Onsager's bound for Am²⁸⁺

In atomic units and in the continuum, 67 electrons around a fixed charge 95 have H = Σ (pᵢ²/2 − 95/rᵢ) + Σ 1/rᵢⱼ, with 2211 pairs. Bound the lowest energy E.

Final and intermediate bounds are rounded outwards (lower ones down, upper ones up), with their coefficients rounded in the safe direction. Gaps and percentages come from the printed numbers.

1. Bare shells. The repulsion is positive and can be dropped. The levels −9025/(2n²), with 2n² places each, fill as 2, 8, 18, 32, 7, so E ≥ −(9025/2)·(2 + 8/4 + 18/9 + 32/16 + 7/25) = −74727/2 ≥ −37370.

2. Screened shells. Let v = δ/(e^(δr) − 1). Lowering the centrifugal 1/r² to v² + δv makes −95v solvable (Eckart), with levels −(95/n − nδ/2)²/2 for all ℓ < n. Once n²δ ≥ 190 a level counts as 0, which is higher. Their filled sum is at least
S = −(95 − δ/2)² − 4(95/2 − δ)² − 9(95/3 − 3δ/2)² − 16(95/4 − 2δ)² = −36100 + 2850δ − 177δ²/2, if δ ≥ 7.6, which unbinds n = 5 and leaves 7 of the 67 at zero energy.
A cloud with potential Q(1/r − v) turns p²/2 − 95/r into Q/95 of the screened operator plus 1 − Q/95 of the bare one, and each is filled separately.

3. Onsager's inequality. The kernel (1 − e^(−μr))/r < 1/r is positive definite, and completing its square about a potential u(r)/r with u(0) = 0 gives Σ 1/rᵢⱼ ≥ Σ u(rᵢ)/rᵢ − ½∫(u′² + u″²/μ²)dr − 67μ/2. For u = Q(1 − rv) the integral term is Q²(δ + δ³/(5μ²))(15 − π²)/36, and (15 − π²)/36 < 1/7. The best μ/δ is near (4Q²/2345)^(1/3). Here and below, the rows show the best Q from a scan of integers, and a few others.
Q = 33, μ = 1.2δ: E ≥ (33/95)S − (62/95)·37370 − (1089/7 + 1089/(35·1.2²) + 67·1.2/2)δ ≥ −36930 + 772.6δ − 30.75δ², at least −32090 for δ = 13.
Q = 50, μ = 1.6δ: E ≥ (10/19)S − (9/19)·37370 − (2500/7 + 2500/(35·1.6²) + 67·1.6/2)δ ≥ −36710 + 1061δ − 46.58δ², at least −30680 for δ = 11.
Q = 67, μ = 2δ: E ≥ (67/95)S − (28/95)·37370 − (4489/7 + 4489/(35·2²) + 67·2/2)δ ≥ −36480 + 1269δ − 62.42δ², at least −30040 for δ = 10.
Q = 76, μ = 2.1δ: E ≥ (4/5)S − (1/5)·37370 − (5776/7 + 5776/(35·2.1²) + 67·2.1/2)δ ≥ −36360 + 1347δ − 70.8δ², at least −29960 for δ = 9.5.

4. A trial state. For this bound, take the filling 1s² 2p⁶ 2s² 3d¹⁰ 3s² 3p⁶ 4f¹⁴ 4s² 4p⁶ 4d¹⁰ 5g⁷, which needn't be the atom's own. Average over determinants and drop exchange. By Newton's theorem each pair repels by at most ⟨1/r⟩ of its later member, so each subshell sees a point charge Z* and can be hydrogenic. Within a nodeless one there is a further factor 1 − C(4n, 2n)/16ⁿ, at most 5/8 for 1s, 0.73 for 2p, 0.78 for 3d, 0.81 for 4f and 0.83 for 5g. Some combination of hydrogenic 3d and 4d is orthogonal to the 3d already chosen, and serves as 4d with energy at most −Z*²/32; likewise for 2s, 3s, 3p, 4s and 4p.
1s²: Z* = 95 − 5/16 = 94.6875, energy −2·94.6875²/2 ≤ −8965
2p⁶: Z* = 95 − 2 − 2.5·0.73 = 91.175, energy −6·91.175²/8 ≤ −6234
2s²: Z* = 95 − 8 − 0.5 = 86.5, energy −2·86.5²/8 ≤ −1870
3d¹⁰: Z* = 95 − 10 − 4.5·0.78 = 81.49, energy −10·81.49²/18 ≤ −3689
3s²: Z* = 95 − 20 − 0.5 = 74.5, energy −2·74.5²/18 ≤ −616
3p⁶: Z* = 95 − 22 − 2.5 = 70.5, energy −6·70.5²/18 ≤ −1656
4f¹⁴: Z* = 95 − 28 − 6.5·0.81 = 61.735, energy −14·61.735²/32 ≤ −1667
4s²: Z* = 95 − 42 − 0.5 = 52.5, energy −2·52.5²/32 ≤ −172
4p⁶: Z* = 95 − 44 − 2.5 = 48.5, energy −6·48.5²/32 ≤ −441
4d¹⁰: Z* = 95 − 50 − 4.5 = 40.5, energy −10·40.5²/32 ≤ −512
5g⁷: Z* = 95 − 60 − 3·0.83 = 32.51, energy −7·32.51²/50 ≤ −147
The sum is −25969, and rounding up, E ≤ −25960.

Result: −29960 ≤ E ≤ −25960. Relative to the trial state's total binding, 25960, the gaps are 44.0% (no repulsion) and 15.4% (Onsager). Screening with Q = 76 closes 64.9% of the first gap.

Uncertified slack: at Q = 76 and δ = 9.5 the true one-particle levels are 1s² −4161, 2s² −803, 2p⁶ −797, 3s² −221, 3p⁶ −215, 3d¹⁰ −204, 4s² −61, 4p⁶ −57, 4d¹⁰ −48, 4f¹⁴ −34, 5s² −21, 5p⁵ −20. They sum to about −20044, against (4/5)S − (1/5)·37370 ≈ −21084, so step 2 loses 1040. A numerical mean field with exchange gives −27377, which is 1417 below the trial bound. That leaves 1543 of the gap 4000 to Onsager's step and that estimate's own error.

Second case. Onsager's bound for Ts⁵⁰⁺. 67 electrons around a fixed charge 117 have H = Σ (pᵢ²/2 − 117/rᵢ) + Σ 1/rᵢⱼ, with 2211 pairs.

1. Bare shells. The levels −13689/(2n²), with 2n² places each, fill as 2, 8, 18, 32, 7, so E ≥ −(13689/2)·(2 + 8/4 + 18/9 + 32/16 + 7/25) ≥ −56680.

2. Screened shells. Their filled sum is at least
S = −(117 − δ/2)² − 4(117/2 − δ)² − 9(39 − 3δ/2)² − 16(117/4 − 2δ)² = −54756 + 3510δ − 177δ²/2, if δ ≥ 9.36, which unbinds n = 5 and leaves 7 of the 67 at zero energy.

3. One kernel for everything. The kernel w = 1/r − v has a positive Fourier transform (Mathieu's inequality), and w(0) = δ/2. So the w-energy of 67 unit charges and a central −Q, self-energies included, isn't negative: Σ 1/rᵢⱼ ≥ QΣ w(rᵢ) − (67 + Q²)δ/4.
Q = 33: E ≥ (11/39)S − (28/39)·56680 − (67/4 + 1089/4)δ ≥ −56140 + 701δ − 24.97δ², at least −51230 for δ = 14.
Q = 45: E ≥ (5/13)S − (8/13)·56680 − (67/4 + 2025/4)δ ≥ −55940 + 827δ − 34.04δ², at least −50920 for δ = 12.
Q = 67: E ≥ (67/117)S − (50/117)·56680 − (67/4 + 4489/4)δ ≥ −55580 + 871δ − 50.68δ², at least −51880 for δ = 9.4.

4. Onsager's inequality. The kernel (1 − e^(−μr))/r < 1/r is positive definite, and completing its square about a potential u(r)/r with u(0) = 0 gives Σ 1/rᵢⱼ ≥ Σ u(rᵢ)/rᵢ − ½∫(u′² + u″²/μ²)dr − 67μ/2. The best μ/δ is near (4Q²/2345)^(1/3).
Q = 33, μ = 1.2δ: E ≥ (11/39)S − (28/39)·56680 − (1089/7 + 1089/(35·1.2²) + 67·1.2/2)δ ≥ −56140 + 772.6δ − 24.97δ², at least −50170 for δ = 15.
Q = 50, μ = 1.6δ: E ≥ (50/117)S − (67/117)·56680 − (2500/7 + 2500/(35·1.6²) + 67·1.6/2)δ ≥ −55860 + 1061δ − 37.83δ², at least −48430 for δ = 14.
Q = 67, μ = 2δ: E ≥ (67/117)S − (50/117)·56680 − (4489/7 + 4489/(35·2²) + 67·2/2)δ ≥ −55580 + 1269δ − 50.68δ², at least −47650 for δ = 13.
Q = 75, μ = 2.1δ: E ≥ (25/39)S − (14/39)·56680 − (5625/7 + 5625/(35·2.1²) + 67·2.1/2)δ ≥ −55450 + 1339δ − 56.74δ², at least −47560 for δ = 12.

5. A trial state.
1s²: Z* = 117 − 5/16 = 116.6875, energy −2·116.6875²/2 ≤ −13615
2p⁶: Z* = 117 − 2 − 2.5·0.73 = 113.175, energy −6·113.175²/8 ≤ −9606
2s²: Z* = 117 − 8 − 0.5 = 108.5, energy −2·108.5²/8 ≤ −2943
3d¹⁰: Z* = 117 − 10 − 4.5·0.78 = 103.49, energy −10·103.49²/18 ≤ −5950
3s²: Z* = 117 − 20 − 0.5 = 96.5, energy −2·96.5²/18 ≤ −1034
3p⁶: Z* = 117 − 22 − 2.5 = 92.5, energy −6·92.5²/18 ≤ −2852
4f¹⁴: Z* = 117 − 28 − 6.5·0.81 = 83.735, energy −14·83.735²/32 ≤ −3067
4s²: Z* = 117 − 42 − 0.5 = 74.5, energy −2·74.5²/32 ≤ −346
4p⁶: Z* = 117 − 44 − 2.5 = 70.5, energy −6·70.5²/32 ≤ −931
4d¹⁰: Z* = 117 − 50 − 4.5 = 62.5, energy −10·62.5²/32 ≤ −1220
5g⁷: Z* = 117 − 60 − 3·0.83 = 54.51, energy −7·54.51²/50 ≤ −415
The sum is −41979, and rounding up, E ≤ −41970.

Result: −47560 ≤ E ≤ −41970. Relative to the trial state's total binding, 41970, the gaps are 35.0% (no repulsion), 21.3% (Onsager, one kernel) and 13.3% (Onsager). Screening with Q = 75 closes 62.0% of the first gap.

Uncertified slack: at Q = 75 and δ = 12 the true one-particle levels are 1s² −6406, 2s² −1307, 2p⁶ −1300, 3s² −413, 3p⁶ −406, 3d¹⁰ −391, 4s² −152, 4p⁶ −147, 4d¹⁰ −136, 4f¹⁴ −118, 5s² −71, 5p⁵ −68. They sum to about −35078, against (25/39)S − (14/39)·56680 ≈ −36616, so step 2 loses 1538. A numerical mean field with exchange gives −43985, which is 2015 below the trial bound. That leaves 2037 of the gap 5590 to Onsager's step and that estimate's own error.